Anticommutation bounds for Ising bonds with mixed axes on a trivalent cage of 4 triangles and 6 hexagons

With Pauli matrices X, Y, Z on 16 sites, H is the sum of
−XᵢXⱼ on i–j = 1–2, 3–4, 5–16, 6–7, 8–9, 10–11, 12–13, 14–15
−ZᵢZⱼ on i–j = 1–3, 1–7, 2–3, 2–10, 4–5, 4–12, 5–6, 6–8, 7–8, 9–10, 9–15, 11–12, 11–13, 13–14, 14–16, 15–16
Bound its lowest eigenvalue E₀.

Bounds, including those on the stars' eigenvalues, are rounded outwards (lower ones down, upper ones up). Percentages come from the printed bounds.

The 24 terms alone give E₀ ≥ −24×1 = −24. If strings P anticommute in pairs, (Σ cP)² = Σ c². Split H into such groups, and add up their minima:
  −X₁X₂ − Z₂Z₁₀ ≥ −√2
  −X₃X₄ − Z₁Z₃ ≥ −√2
  −X₅X₁₆ − Z₁₅Z₁₆ ≥ −√2
  −X₆X₇ − Z₆Z₈ ≥ −√2
  −X₈X₉ − Z₉Z₁₅ ≥ −√2
  −X₁₀X₁₁ − Z₁₁Z₁₃ ≥ −√2
  −X₁₂X₁₃ − Z₄Z₁₂ ≥ −√2
  −X₁₄X₁₅ − Z₁₄Z₁₆ ≥ −√2
  the 8 terms left, one by one, ≥ −8
So E₀ ≥ −8×√2 − 8×1 ≥ −19.314.

Halving some terms between two groups does better:
  −0.5X₁X₂ − Z₁Z₃ ≥ −√1.25
  −0.5X₁X₂ − Z₁Z₇ ≥ −√1.25
  −0.5X₃X₄ − Z₂Z₃ ≥ −√1.25
  −0.5X₃X₄ − Z₄Z₅ ≥ −√1.25
  −0.5X₅X₁₆ − Z₁₄Z₁₆ ≥ −√1.25
  −0.5X₅X₁₆ − Z₁₅Z₁₆ ≥ −√1.25
  −0.5X₆X₇ − Z₅Z₆ ≥ −√1.25
  −0.5X₆X₇ − Z₇Z₈ ≥ −√1.25
  −0.5X₈X₉ − Z₆Z₈ ≥ −√1.25
  −0.5X₈X₉ − Z₉Z₁₀ ≥ −√1.25
  −0.5X₁₀X₁₁ − Z₂Z₁₀ ≥ −√1.25
  −0.5X₁₀X₁₁ − Z₁₁Z₁₃ ≥ −√1.25
  −0.5X₁₂X₁₃ − Z₄Z₁₂ ≥ −√1.25
  −0.5X₁₂X₁₃ − Z₁₁Z₁₂ ≥ −√1.25
  −0.5X₁₄X₁₅ − Z₉Z₁₅ ≥ −√1.25
  −0.5X₁₄X₁₅ − Z₁₃Z₁₄ ≥ −√1.25
So E₀ ≥ −16×√1.25 ≥ −17.889.

Or split H into stars, each with half of each of one site's bonds. Their lowest eigenvalues are at least −1.119 for {1…16}, so E₀ ≥ −17.904.

From above, take a stabilizer state with Z₁Z₃ = Z₁Z₇ = Z₂Z₃ = Z₂Z₁₀ = Z₄Z₅ = Z₄Z₁₂ = Z₅Z₆ = Z₆Z₈ = Z₇Z₈ = Z₉Z₁₀ = Z₉Z₁₅ = Z₁₁Z₁₂ = Z₁₁Z₁₃ = Z₁₃Z₁₄ = Z₁₄Z₁₆ = +1. Then Z₁₅Z₁₆ = Z₁Z₃·Z₁Z₇·Z₂Z₃·Z₂Z₁₀·Z₄Z₅·Z₄Z₁₂·Z₅Z₆·Z₆Z₈·Z₇Z₈·Z₉Z₁₀·Z₉Z₁₅·Z₁₁Z₁₂·Z₁₁Z₁₃·Z₁₃Z₁₄·Z₁₄Z₁₆ = +1. The other 8 terms average 0, as each anticommutes with one of these (X₁X₂ with Z₁Z₃, X₃X₄ with Z₁Z₃, X₅X₁₆ with Z₄Z₅, X₆X₇ with Z₁Z₇, X₈X₉ with Z₆Z₈, X₁₀X₁₁ with Z₂Z₁₀, X₁₂X₁₃ with Z₄Z₁₂, X₁₄X₁₅ with Z₉Z₁₅). So E₀ ≤ −16×1 = −16.

A Lanczos vector on 65,536 states certifies E₀ ≤ −17.01150. Relative to that upper bound, the groups are 5.2% off, the stars 5.2% and the stabilizer state 5.9%. A moment bound minimizes ⟨H⟩ requiring only ⟨O†O⟩ ≥ 0, for O in the span of 1 and:
  the 48 single Paulis (40 moments after symmetry): no gain over −24
  the 24 terms, knowing only which anticommute (Lovász): E₀ ≥ −17.889, 5.2% off
  the terms, with their true products (77 moments): E₀ ≥ −17.889, 5.2% off
  + all strings on a site or bond (264 moments, 0.1 s): E₀ ≥ −17.206, 1.1% off
  + products of touching terms (474 moments, 0.3 s): E₀ ≥ −17.026, 0.085% off
  + products of any two terms (2683 moments, 31 s): E₀ ≥ −17.01159, <0.001% off

Uncertified means of each type of term:
term | Lovász | last relaxation | a ground state
XX | 0.447 | 0.256 | 0.256
ZZ | 0.894 | 0.935 | 0.935